A quantum Hall bilayer at total filling 1/2 of the n = 3 Landau level, with bare Coulomb repulsion

Spin-polarized electrons, half in each of two infinite planes, are confined to the n = 3 Landau level, at total filling ν = 1/2, with no tunnelling. Lengths are in magnetic lengths ℓ, and energies in e²/ℓ. The pair potential is v(r) = 1/r, with transform v̂(k) = 2π/k. The level's form factor is F = 1 − (3/2)x + (3/8)x² − (1/48)x³, with x = k². Between the layers it is v_o = v(√(r² + d²)), for separations d = 0.3, 0.8 and 2. We bound ε, the least interaction energy per particle less the uniform mean field, in this projected model.

Bounds are rounded outwards: lower ones and their terms down, and upper ones (the trial states' energies) up. Gaps and percentages come from the printed numbers.

A particle has on average aₘ ≥ 0 partners of relative angular momentum m in its own layer, and bₘ ≥ 0 in the other. The guiding centres Rⱼ have three nonnegative structure factors s = ⟨|Σⱼσⱼ exp(ik·Rⱼ)|²⟩/N, averaged over angles. In s₊, σ = 1 and the mean density's peak is removed; in s₋, σ = ±1 by layer; and in sₓ, σ flips the layer. With [f] = ∫s f exp(−x/2) dx, x = k² and Laguerre's Lₘ(x),

aₘ = 1/2 − 2(−1)ᵐ + ([Lₘ]₊ + [Lₘ]₋)/2, bₘ = 1/2 + ([Lₘ]₊ − [Lₘ]₋)/2, [Lₘ]ₓ = (−1)ᵐ(2 − bₘ).

The last relation holds because swapping a pair's labels is, by the statistics, swapping its positions. Likewise aₘ = 0 for even m. With U_± = F²(v̂ ± v̂_o)/(8π), ε = ε₀ + ([U₊]₊ + [U₋]₋)/2, where ε₀ = −½∫(U₊ + U₋) exp(−x/2) dx = −0.35984, rounded down. Since s ≥ 0, any W ≤ U has [W] ≤ [U], and any Y ≥ 0 has [Y] ≥ 0. A certificate is a W whose moment the constraints bound from below. Interval arithmetic proves each inequality for all x > 0.

d = 0.3.
W₊ = 0.02815L₀ + 0.0162L₂ + 0.00085L₃ + 0.0148L₄ + 0.00305L₅ + 0.0245L₆ + 0.0036L₇ = 0.09115 − 0.2816x + 0.58115x²/2 − 0.70655x³/6 + 0.52355x⁴/24 − 0.22565x⁵/120 + 0.0497x⁶/720 − 0.0036x⁷/5040 ≤ U₊
W₋ = 0.01725L₀ + 0.0091L₂ + 0.00095L₃ + 0.0093L₄ + 0.00235L₅ + 0.0147L₆ + 0.0016L₇ = 0.05525 − 0.1694x + 0.34535x²/2 − 0.41165x³/6 + 0.29755x⁴/24 − 0.12415x⁵/120 + 0.0259x⁶/720 − 0.0016x⁷/5040 ≤ U₋
Y = 0.0002L₀ + 0.0001L₂ − 0.0001L₃ + 0.0001L₄ = 0.0003 − 0.0003x + 0.0004x²/2 − 0.0003x³/6 + 0.0001x⁴/24 ≥ 0

x | 0.5 | 0.8 | 0.9 | 2.1 | 3.8 | 4.7 | 5.5 | 7
U₊ | 0.0744 | 0.0004 | 0.0017 | 0.1350 | 0.0366 | 0.0009 | 0.0628 | 0.4103
W₊ | 0.0096 | −0.0001 | 0.0005 | 0.0439 | 0.0137 | 0.0005 | 0.0401 | 0.2725
U₋ | 0.0079 | 0.0001 | 0.0002 | 0.0289 | 0.0104 | 0.0003 | 0.0212 | 0.1548
W₋ | 0.0059 | −0.0001 | 0.0002 | 0.0275 | 0.0103 | −0.0010 | 0.0176 | 0.1477
Y | 0.0002 | 0.0002 | 0.0002 | 0.0002 | 0.0002 | 0.0002 | 0.0002 | 0.0009

So [W₊]₊ + [W₋]₋ − [Y]ₓ = 0.2422 − 0.1823ν + 0.0111b₀ + 0.0072b₂ + 0.0018a₃ + 0.0056b₄ + 0.0054a₅ + 0.0007b₅ + 0.0098b₆ + 0.0052a₇ + 0.002b₇, and ε ≥ −0.35984 + 0.07552 = −0.28432.

d = 0.8.
W₊ = 0.0299L₀ + 0.01495L₂ + 0.00245L₃ + 0.01505L₄ + 0.00625L₅ + 0.02265L₆ + 0.0039L₇ = 0.09515 − 0.2919x + 0.59675x²/2 − 0.71465x³/6 + 0.52255x⁴/24 − 0.22405x⁵/120 + 0.04995x⁶/720 − 0.0039x⁷/5040 ≤ U₊
W₋ = 0.0287L₀ + 0.01365L₂ + 0.00255L₃ + 0.01445L₄ + 0.00625L₅ + 0.02175L₆ + 0.0039L₇ = 0.09125 − 0.2818x + 0.57865x²/2 − 0.69435x³/6 + 0.50845x⁴/24 − 0.21865x⁵/120 + 0.04905x⁶/720 − 0.0039x⁷/5040 ≤ U₋
Y = 0.0002L₀ + 0.0001L₂ − 0.0001L₃ + 0.0001L₄ = 0.0003 − 0.0003x + 0.0004x²/2 − 0.0003x³/6 + 0.0001x⁴/24 ≥ 0

x | 0.5 | 0.8 | 0.9 | 2.3 | 4 | 4.5 | 5.3 | 7
U₊ | 0.0645 | 0.0004 | 0.0015 | 0.1108 | 0.0167 | 0.0004 | 0.0292 | 0.3166
W₊ | 0.0102 | −0.0001 | 0.0005 | 0.0521 | 0.0121 | 0.0001 | 0.0155 | 0.2394
U₋ | 0.0178 | 0.0001 | 0.0005 | 0.0600 | 0.0111 | 0.0003 | 0.0212 | 0.2485
W₋ | 0.0095 | −0.0002 | 0.0005 | 0.0510 | 0.0109 | −0.0016 | 0.0115 | 0.2219
Y | 0.0002 | 0.0002 | 0.0002 | 0.0002 | 0.0002 | 0.0002 | 0.0002 | 0.0009

So [W₊]₊ + [W₋]₋ − [Y]ₓ = 0.2706 − 0.1903ν + 0.0014b₀ + 0.0014b₂ + 0.005a₃ + 0.0007b₄ + 0.0125a₅ + 0.0009b₆ + 0.0078a₇, and ε ≥ −0.35984 + 0.08772 = −0.27212.

d = 2.
W₊ = 0.0305L₀ + 0.015L₂ + 0.003L₃ + 0.015L₄ + 0.007L₅ + 0.023L₆ + 0.0045L₇ = 0.098 − 0.3035x + 0.6235x²/2 − 0.7505x³/6 + 0.5525x⁴/24 − 0.2395x⁵/120 + 0.0545x⁶/720 − 0.0045x⁷/5040 ≤ U₊
W₋ = W₊ ≤ U₋

x | 0.5 | 0.8 | 2 | 4.4 | 6.5 | 10.2 | 10.3 | 15
U₊ | 0.05115 | 0.00028 | 0.08321 | 0.00159 | 0.1858 | 0.5327 | 0.5148 | 3.572
W₊ | 0.00993 | −0.00053 | 0.04653 | 0.00071 | 0.1529 | 0.5142 | 0.4954 | 3.031
U₋ | 0.03114 | 0.00020 | 0.07392 | 0.00154 | 0.1836 | 0.5309 | 0.5131 | 3.569

So [W₊]₊ + [W₋]₋ = 0.276 − 0.196ν + 0.006a₃ + 0.014a₅ + 0.009a₇, and ε ≥ −0.35984 + 0.08900 = −0.27084.

Upper bounds come from Hartree–Fock states. In a coherent one every electron is in the layers' even superposition, and in a staggered one each layer has its own shifted copy of the pattern.

State | d = 0.3 | d = 0.8 | d = 2
coherent uniform occupation | −0.1555 | −0.1394 | −0.1247
coherent stripes | −0.2535 (period 7.2) | −0.2316 (period 7.2) | −0.2067 (period 7.2)
coherent triangular Wigner crystal | −0.2414 | −0.2223 | −0.2000
coherent triangular crystal of 2-particle bubbles | −0.2336 | −0.2161 | −0.1953
coherent triangular crystal of 3-particle bubbles | −0.2447 | −0.2249 | −0.2018
coherent triangular crystal of 4-particle bubbles | −0.2513 | −0.2303 | −0.2059
coherent triangular crystal of 5-particle bubbles | −0.2504 | −0.2294 | −0.2053
staggered stripes | −0.2469 (period 14.1) | −0.2266 (period 6.9) | −0.2275 (period 7)
staggered triangular Wigner crystal | −0.2201 | −0.2147 | −0.2101
staggered square Wigner crystal | −0.2265 | −0.2211 | −0.2159
staggered square crystal of 2-particle bubbles | −0.2308 | −0.2334 | −0.2356

Optimized lower bounds follow, first from the pair constraints up to a given m, and last with one group of them left out.

Constraints | d = 0.3 | d = 0.8 | d = 2 | Time
s ≥ 0 alone | −0.3599 | −0.3599 | −0.3599 | –
m ≤ 1 | −0.3599 | −0.3599 | −0.3599 | 0.1 s
m ≤ 3 | −0.3599 | −0.3599 | −0.3599 | 0.1 s
m ≤ 5 | −0.3599 | −0.3599 | −0.3599 | 0.1 s
m ≤ 7 | −0.2833 | −0.2713 | −0.2693 | 0.2 s
m ≤ 11 | −0.2824 | −0.2676 | −0.2629 | 0.4 s
m ≤ 15 | −0.2822 | −0.2672 | −0.2627 | 0.6 s
m ≤ 19 | −0.2822 | −0.2672 | −0.2626 | 0.9 s
m ≤ 19 without the statistics' zeros | −0.2822 | −0.2673 | −0.2627 | –
m ≤ 18 without aₘ ≥ 0 | −0.2878 | −0.2819 | −0.2814 | –
m ≤ 19 without bₘ ≥ 0 | −0.2949 | −0.2691 | −0.2628 | –
m ≤ 19 without sₓ ≥ 0 | −0.2822 | −0.2672 | −0.2626 | –

With gaps relative to the best trial energy:
At d = 0.3, −0.2822 ≤ ε ≤ −0.2535 (11%).
At d = 0.8, −0.2672 ≤ ε ≤ −0.2334 (14%).
At d = 2, −0.2626 ≤ ε ≤ −0.2356 (11%).

The first amplitudes at the relaxations' optima are uncertified, and 0 means under 0.0005.

m | 0 | 1 | 2 | 3 | 4 | 5 | 6 | 7
pseudopotential Vₘ in a layer | 0.447 | 0.325 | 0.333 | 0.288 | 0.297 | 0.264 | 0.281 | 0.226
d = 0.3, Vₘ across | 0.405 | 0.320 | 0.309 | 0.282 | 0.275 | 0.257 | 0.249 | 0.221
d = 0.3, aₘ | 0 | 0.98 | 0 | 0 | 0 | 0 | 0 | 0
d = 0.3, bₘ | 0 | 0.80 | 0 | 2.67 | 0 | 0 | 0 | 0
d = 0.8, Vₘ across | 0.351 | 0.301 | 0.282 | 0.264 | 0.251 | 0.237 | 0.223 | 0.207
d = 0.8, aₘ | 0 | 1.13 | 0 | 0 | 0 | 0 | 0 | 0
d = 0.8, bₘ | 0 | 0.53 | 0 | 2.83 | 0 | 0 | 0 | 0
d = 2, Vₘ across | 0.266 | 0.246 | 0.231 | 0.219 | 0.208 | 0.198 | 0.188 | 0.179
d = 2, aₘ | 0 | 1.11 | 0 | 0 | 0 | 0 | 0 | 0
d = 2, bₘ | 0 | 0.22 | 0 | 2.70 | 0.99 | 0 | 0 | 0